How a Zeeman field on C7 polarizes the rest of 3,4-dimethylenepyrrole

3,4-Dimethylenepyrrole, C₆H₇N, is the planar ring NH–CH–C(CH₂)–C(CH₂)–CH, numbered 1 to 5 in that order, with C6 on C3 and C7 on C4. The ring atoms lie on a circle in the yz plane, with z pointing from its centre to N1 and numbers increasing from +z towards +y, and outside bonds are radial (120° angles within substituents). Its bonds, and their symmetric copies, are N1–C2 = 1.35, C2–C3 = 1.44, C3–C4 = 1.51, C3–C6 = 1.36, N–H = 1.01 and C–H = 1.09 Å. Ĥ is the Coulomb Hamiltonian of 8 π electrons (42 more are frozen) in 7 orbitals: π₁² π₂² π₃² π₄² of Hartree–Fock (RHF) in cc-pVDZ, and the 3 virtual π combinations closest to the STO-3G space. Its rounded integrals define a finite-basis problem, not the continuum one. Energies are in Eh, with totals counted from E(RHF) = −285.624 Eh. The Fock levels are π₁ −0.580 (50% on N1), π₂ −0.407 (25% each on C3 and C4), π₃ −0.360, π₄ −0.199 (29% each on C2 and C5), π₅ 0.143 (24% each on C6 and C7), π₆ 0.327 (20% each on C2 and C5) and π₇ 0.425 (32% each on C3 and C4). Percentages are uncertified weights of orbitals on atoms and, below, of vectors in excitations i → a of the RHF determinant (only the largest are listed).

ψ is the lowest of 254 ¹A₁ states (in C₂v), with energy E₀. Let O_b be the π spin S_z on atom b, in Löwdin-orthogonalized projections of the valence STO-3G functions. Adding −εO_a to Ĥ, where a is C7, changes ⟨O_b⟩ by εR_b to first order. Bound R_b, first when b is C2. Bounds are rounded outwards. Widths are taken from the printed bounds; other table entries, intermediate steps and diagnostics use unrounded values.

As an exception, the self-response's ratio to the uncoupled one comes from the printed numbers. Its range is rounded outwards.

R_b = 2⟨f|K⁻¹|g⟩, where K = Ĥ − E₀, and f and g are O_aψ and O_bψ, both triplets. An untimed diagonalization, then verified, supplies ψ and the gap in K ⪰ Δ for each symmetry in which f has a part:
symmetry | states | lowest state | Δ | f consists of | ‖f‖ | ‖g‖ | ⟨f, g⟩
³A₁ | 288 | 52% π₂ → π₅ | 0.230 | 33% π₂ → π₅ and 21% π₄ → π₇ | 0.2468 | 0.2117 | −0.0027
³B₂ | 300 | 85% π₄ → π₅ | 0.076 | 34% π₄ → π₅ and 23% π₃ → π₅ | 0.3372 | 0.3275 | −0.0163

For any x and y, with residuals r = f − Kx and s = g − Ky, J = ⟨f, y⟩ + ⟨x, s⟩ is off by ⟨r|K⁻¹|s⟩. As ‖2K⁻¹ − 1/Δ‖ ≤ 1/Δ, R_b lies in 2J + (⟨r, s⟩ ± ‖r‖‖s‖)/Δ, summed over symmetries (Barnsley–Robinson). With x = y = 0 this is (−0.002740 ± 0.2468×0.2117)/0.230 + (−0.01632 ± 0.3372×0.3275)/0.076 ≈ [−1.91, 1.46]. Taking x = f/ω, with f's mean excitation energy ω = 0.257 and 0.142, and y likewise, gives −0.4497 + (0.0008706 ± 0.06870×0.05993)/0.230 + (−0.02776 ± 0.2248×0.2424)/0.076 ≈ [−1.55, −0.07]. Later rows make J stationary in larger spaces: the span of O_cψ over all atoms c, or excitations of the determinant. Widths are relative to the uncertified R_b = −0.871.
x and y | dimension | ms | 2J | centre shift | ± | R_b | relative width | R_a
x = y = 0 | 0 | 2 | 0 | −0.227 | 1.68 | [−1.91, 1.46] | 387% | [0.00, 3.53]
x ∝ f, y ∝ g | 2 | 2 | −0.45 | −0.362 | 0.735 | [−1.55, −0.07] | 170% | [2.07, 3.46]
span of all O_cψ | 6 | 3 | −0.657 | −0.429 | 0.62 | [−1.71, −0.46] | 144% | [2.40, 3.37]
singles | 12 | 5 | −0.389 | −1.386 | 3.041 | [−4.82, 1.27] | 699% | [1.46, 8.49]
up to doubles | 96 | 3 | −0.459 | −1.552 | 3.105 | [−5.12, 1.10] | 714% | [1.72, 8.98]
up to triples | 312 | 4 | −0.844 | −0.259 | 0.449 | [−1.56, −0.65] | 104% | [2.54, 3.68]
up to quadruples | 510 | 7 | −0.856 | −0.169 | 0.254 | [−1.28, −0.77] | 59% | [2.58, 3.16]
up to quintuples | 582 | 7 | −0.870617 | −0.000344 | 0.000429 | [−0.87139, −0.87053] | 0.099% | [2.61061, 2.61116]

The 6 vectors made from the correlated ψ give an interval 5.0 times narrower than the 96 excitations of the determinant.

For all atoms, beside the uncertified sum over uncoupled RHF orbitals:
b | bonds from C7 | ⟨f, g⟩ | uncoupled | x ∝ f, y ∝ g | span of all O_cψ | up to quintuples | first of all the trial spaces to fix the sign
C7 | 0 | 0.1746 | 0.468 | [2.07, 3.46] | [2.40, 3.37] | [2.61061, 2.61116] | x ∝ f, y ∝ g
C4 | 1 | −0.1245 | −0.271 | [−1.86, −0.93] | [−1.66, −1.24] | [−1.39308, −1.39279] | x ∝ f, y ∝ g
C3 | 2 | 0.0146 | 0.005 | [0.09, 1.02] | [0.39, 0.82] | [0.55481, 0.55509] | x ∝ f, y ∝ g
C5 | 2 | 0.0136 | 0.019 | [0.02, 1.50] | [0.40, 1.65] | [0.81527, 0.81614] | x ∝ f, y ∝ g
N1 | 3 | −0.0065 | −0.027 | [−0.114, −0.063] | [−0.112, −0.072] | [−0.092377, −0.092365] | x ∝ f, y ∝ g
C2 | 3 | −0.0191 | −0.051 | [−1.55, −0.07] | [−1.71, −0.46] | [−0.87139, −0.87053] | x ∝ f, y ∝ g
C6 | 3 | −0.0528 | −0.142 | [−2.47, −1.09] | [−2.38, −1.41] | [−1.62554, −1.62499] | x ∝ f, y ∝ g

The signs provably alternate with the number of bonds. By the best bounds on R_a, the self-response is 5.57 to 5.58 times the uncoupled one.